An organic radical with 20 nuclei, in a field

An electron spin 1/2 has H = 50 Sᶻ + Σ A S·I (model values, MHz) with 3 × ¹⁹F (I = 1/2, A = 12), 6 × ²H (I = 1, A = 6), 4 × ¹⁴N (I = 1, A = −1), 6 × ¹⁹F (I = 1/2, A = −3) and 1 × ¹H (I = 1/2, A = −60). Bound the lowest energy E at M = Sᶻ + Σ Iᶻ = −19/2, 1/2 and 9/2.

Bounds are rounded outwards (lower ones down, upper ones up), and the pieces' minima and the coefficients in Hψ/ψ are rounded down. Gains and percentages come from the printed bounds.

A star of bonds has no sign problem, so by Perron–Frobenius each group's total spin K is maximal in the lowest state, K = (3/2, 6, 4, 3, 1/2). Give each a piece A S·K + βSᶻ − μm, with m = Sᶻ + Kᶻ. These sum to H − μM if Σβ = 50 + 4μ, and then E ≥ μM + the sum of their minima. Their lower Breit–Rabi levels are −A/4 − μm − ½√(A²(K+½)² + 2Aβm + β²), or AK/2 ± β/2 − μm in the stretched states m = ±(K+½). With μ = 0, β = (35, 15, 0, 0, 0) gives E ≥ −28.696 − 27.654 − 2.000 − 4.500 − 15.000 = −77.85 at every M.

Barta's bound is E ≥ min Hψ/ψ for any ψ > 0, with the off-diagonal elements made negative. View a group as 2K qubits with n up, and take ψ = Π zⁿ. To the diagonal energy, flip-flops add −Σ|A|z(2K − n)/2 with the electron up, and −Σ|A|n/(2z) with it down.

M = −19/2. The basis state Sᶻ = −1/2, Kᶻ = (3/2, −3, −4, −3, −1/2) gives E ≤ −(50 + 12×3/2 − 6×3 + 1×4 + 3×3 + 60×1/2)/2 = −46.5. With μ = −3 the minima are:
  A = 12, β = 15.9, at m = 1: −3 + 3 − ½√(24² + 381.6 + 15.9²) ≥ −17.396
  A = 6, β = 43.2, at m = −5/2: −1.5 − 7.5 − ½√(39² − 1296 + 43.2²) ≥ −31.866
  A = −1, β = −6.4, at m = −9/2 (stretched): −2 + 3.2 − 13.5 ≥ −12.300
  A = −3, β = −9, at m = −7/2 (stretched): −4.5 + 4.5 − 10.5 ≥ −10.500
  A = −60, β = −5.7, at m = −1 (stretched): −15 + 2.85 − 3 ≥ −15.150
So E ≥ −17.396 − 31.866 − 12.300 − 10.500 − 15.150 + 28.5 = −58.712. With z = (1.5, 0.74, 0.066, 0.18, 0.96), Hψ/ψ is at least:
  electron up, Σn = 5: −64.824 + 15n₁ + 5.22n₂ − 0.467n₃ − 1.23n₄ − 1.2n₅, least at (0, 0, 0, 5, 0): −70.974
  electron down, Σn = 6: −19.5 − 10n₁ − 7.055n₂ − 7.076n₃ − 6.834n₄ − 1.25n₅, least at (3, 0, 3, 0, 0): −70.728
So E ≥ −70.974 by Barta. Diagonalizing 212 states certifies [−55.3148, −55.3147], with ⟨Kᶻ⟩ ≈ (0.55, −2.44, −3.98, −2.91, −0.37).

M = 1/2. The basis state Sᶻ = −1/2, Kᶻ = (3/2, 6, −3, −3, −1/2) gives E ≤ −(50 + 12×3/2 + 6×6 + 1×3 + 3×3 + 60×1/2)/2 = −73. With μ = 0.1 the minima are:
  A = 12, β = 34.8, at m = 1: −3 − 0.1 − ½√(24² + 835.2 + 34.8²) ≥ −28.704
  A = 6, β = 13.5, at m = 11/2: −1.5 − 0.55 − ½√(39² + 891 + 13.5²) ≥ −27.517
  A = −1, β = 1.1, at m = −9/2 (stretched): −2 − 0.55 + 0.45 ≥ −2.100
  A = −3, β = 0.8, at m = −7/2 (stretched): −4.5 − 0.4 + 0.35 ≥ −4.550
  A = −60, β = 0.2, at m = 0: 15 − ½√(60² + 0.2²) ≥ −15.001
So E ≥ −28.704 − 27.517 − 2.100 − 4.550 − 15.001 + 0.05 = −77.822. With z = (1.56, 1.56, 16.4, 1.46, 1.02), Hψ/ψ is at least:
  electron up, Σn = 15: −174.08 + 15.36n₁ + 7.68n₂ + 7.7n₃ + 0.69n₄ + 0.6n₅, least at (0, 8, 0, 6, 1): −107.9
  electron down, Σn = 16: −19.5 − 9.847n₁ − 4.924n₂ + 0.469n₃ + 0.472n₄ + 0.588n₅, least at (3, 12, 1, 0, 0): −107.66
So E ≥ −107.9 by Barta. Diagonalizing 945 states certifies [−74.9674, −74.9673], with ⟨Kᶻ⟩ ≈ (1.48, 5.96, −3.00, −2.97, −0.48).

M = 9/2. The basis state Sᶻ = −1/2, Kᶻ = (3/2, 6, 1, −3, −1/2) gives E ≤ −(50 + 12×3/2 + 6×6 − 1×1 + 3×3 + 60×1/2)/2 = −71. With μ = 0.45 the minima are:
  A = 12, β = 29.8, at m = 1: −3 − 0.45 − ½√(24² + 715.2 + 29.8²) ≥ −26.792
  A = 6, β = 8, at m = 11/2: −1.5 − 2.475 − ½√(39² + 528 + 8²) ≥ −26.959
  A = −1, β = 9, at m = 1/2: 0.25 − 0.225 − ½√(4.5² − 9 + 9²) ≥ −4.778
  A = −3, β = 4, at m = −5/2: 0.75 + 1.125 − ½√(10.5² + 60 + 4²) ≥ −4.949
  A = −60, β = 1, at m = −1 (stretched): −15 − 0.5 + 0.45 ≥ −15.050
So E ≥ −26.792 − 26.959 − 4.778 − 4.949 − 15.050 + 2.025 = −76.503. With z = (1.8, 2.2, 20, 1.5, 1), Hψ/ψ is at least:
  electron up, Σn = 19: −215.6 + 16.8n₁ + 9.6n₂ + 9.5n₃ + 0.75n₄, least at (0, 4, 8, 6, 1): −96.7
  electron down, Σn = 20: −19.5 − 9.334n₁ − 4.364n₂ + 0.475n₃ + 0.5n₄, least at (3, 12, 4, 0, 1): −97.97
So E ≥ −97.97 by Barta. Diagonalizing 709 states certifies [−73.0863, −73.0862], with ⟨Kᶻ⟩ ≈ (1.47, 5.95, 0.99, −2.96, −0.48).

Each bound's distance from the upper end of E's enclosure, relative to that end's gain below the basis state. The last two bounds optimize a log ψ that is quadratic in the n's:
M | gain | pieces | Barta | quadratic, lower | quadratic, upper
−19/2 | 8.8147 | 39% | 178% | −55.71 (4.5%) | −55.3071 (0.086%)
1/2 | 1.9673 | 145% | 1674% | −76.45 (75%) | −74.9637 (0.18%)
9/2 | 2.0862 | 164% | 1193% | −74.67 (76%) | −73.0796 (0.32%)